⁹⁸In in the g9/2–d5/2 shell model with a surface delta force

⁹⁸In is modelled as nine protons and nine neutrons outside an inert ⁸⁰Zr core, in the finite basis of the orbits 0g9/2 and 1d5/2 at ε = 0 and 3 MeV. They interact only through the surface delta force −4πA δ(Ω₁₂), with all radial integrals set to 1 and A = 0.15 MeV for pairs of isospin 0 and 0.2 MeV for isospin 1. Bound the ground-state energy E, the lowest of 7,080,252 levels.

Bounds are rounded outwards (lower ones down, upper ones up). Gaps come from the printed numbers.

Diagonal elements of the interaction V, in MeV:
g9/2–g9/2, J = 0…9: −1.00, −0.39, −0.24, −0.17, −0.13, −0.14, −0.07, −0.15, −0.04, −0.27
g9/2–d5/2, J = 2…7: −0.29, −0.25, −0.03, −0.26, −0.01, −0.47 (T = 0) and −0.57, 0, −0.21, 0, −0.10, 0 (T = 1)
d5/2–d5/2, J = 0…5: −0.60, −0.24, −0.14, −0.14, −0.06, −0.21
Between J = 0 pairs in g9/2, d5/2, V ≈ [−1.00, −0.77; −0.77, −0.60].

Average over all determinants of protons (g9/2)⁹, neutrons (g9/2)⁹. Pair counts times means of the unrounded V, isospin 0 then 1, are 44.55·(−0.20455) + 108.45·(−0.11111) for g9/2–g9/2. With Σε = 0, this centroid gives E ≤ −21.16.

H is the sum over 153 pairs of V + (ε₁ + ε₂)/17, whose lowest eigenvalues, with their (J, T), are at least −1.485 (0, 1), −0.807 (2, 1), −0.533 (1, 0) and −0.497 (7, 0). So E ≥ 153·(−1.485) ≥ −227.21. By Yang's bound one pair state holds at most 18·16/(2·32) = 9/2 pairs, so filling the multiplets gives E ≥ (27/2)·(−1.485) + (135/2)·(−0.807) + (27/2)·(−0.533) + (117/2)·(−0.497) ≥ −110.79.

Minimizing ⟨H⟩ over two-body density matrices that obey necessary conditions gives a lower bound. Coupled to good angular momentum, the matrix has 44 entries. D, Q and G require ⟨O†O⟩ ≥ 0 for O = aa, a†a† and a†a, and T1 and T2 require ⟨O†O + OO†⟩ ≥ 0 for a†a†a† and a†a†a, in blocks labelled by the rank and isospin of O. Where a row's optimum clearly violates a block not yet imposed, one is named.
conditions | blocks, largest size | E ≥ | gap | violated eigenvalue | time
D | 16, 3 | −227.17 | 12856% | G(1, 0): −10 | 20 ms
DQ | 32, 3 | −135.57 | 7131% | G(1, 0): −6.0 | 50 ms
DG | 36, 4 | −24.66 | 199% | Q(6, 1): −0.057 | 60 ms
DQG | 52, 4 | −24.59 | 194% | T2(11/2, 1/2): −0.074 | 70 ms
+T1 | 76, 16 | −24.27 | 174% | T2(9/2, 1/2): −0.047 | 0.2 s
+T2 | 103, 50 | −23.73 | 141% | – | 0.8 s
From above, Hartree–Fock (0.4 s) gives −21.48. So −23.73 ≤ E ≤ −21.48 MeV, with the lower bound from the +T2 row, whose own certificate isn't printed. Gaps to that upper bound are shares of 1.60 MeV, the depth of V's lowest eigenvalue, and include that state's own error.

In the trial state, the DQG certificate's squares make up its gap of 3.11 MeV (G 92%, D 6%, Q 2%). Of its 20 G blocks, these matter most. Listed, from unrounded values, are the lowest eigenvalue at the DQ optimum, the MeV lost if the block is dropped, its squares' value in the trial state, and the main transitions in its leading square.
block | eigenvalue | loss | value | transitions
(2, 0) | −5.36 | 1.1 | 0.75 | 64% d5/2→g9/2, 14% d5/2→d5/2, 14% g9/2→g9/2
(1, 0) | −6.00 | 1.1 | 0.07 | 57% d5/2→d5/2, 43% g9/2→g9/2
(0, 1) | 2.13 | 1.1 | 0.17 | 55% d5/2→d5/2, 45% g9/2→g9/2
(3, 0) | −6.00 | 0.87 | 0.22 | 62% d5/2→g9/2, 19% d5/2→d5/2, 19% g9/2→g9/2
(5, 0) | −6.00 | 0.76 | 0.25 | 57% d5/2→g9/2, 32% g9/2→g9/2, 11% d5/2→d5/2
(2, 1) | −1.49 | 0.45 | 0.15 | 84% d5/2→g9/2, 12% g9/2→g9/2
(1, 1) | −1.67 | 0.34 | 0.40 | 57% d5/2→d5/2, 43% g9/2→g9/2
(3, 1) | −1.67 | 0.30 | 0.32 | 56% d5/2→g9/2, 34% g9/2→g9/2, 8% d5/2→d5/2

The orbits' occupations (uncertified), and the number of pairs in the fullest J = 0 isotriplet, with I the total spin:
optimum | g9/2 | d5/2 | pairs | ⟨I²⟩
DQ | 12.00 | 6.00 | 91.34 | −3006.0
DQG | 17.14 | 0.86 | 3.68 | 0.0
+T1 | 17.07 | 0.93 | 3.97 | 7.4
+T2 | 17.34 | 0.66 | 3.45 | 4.6
Hartree–Fock | 17.91 | 0.09 | 2.47 | 9.6

With ⟨H⟩ ≤ −21.48 added, the last rung proves that the lowest state has, on average, 15.24 to 18.00 nucleons in g9/2 and 0.00 to 2.76 in d5/2.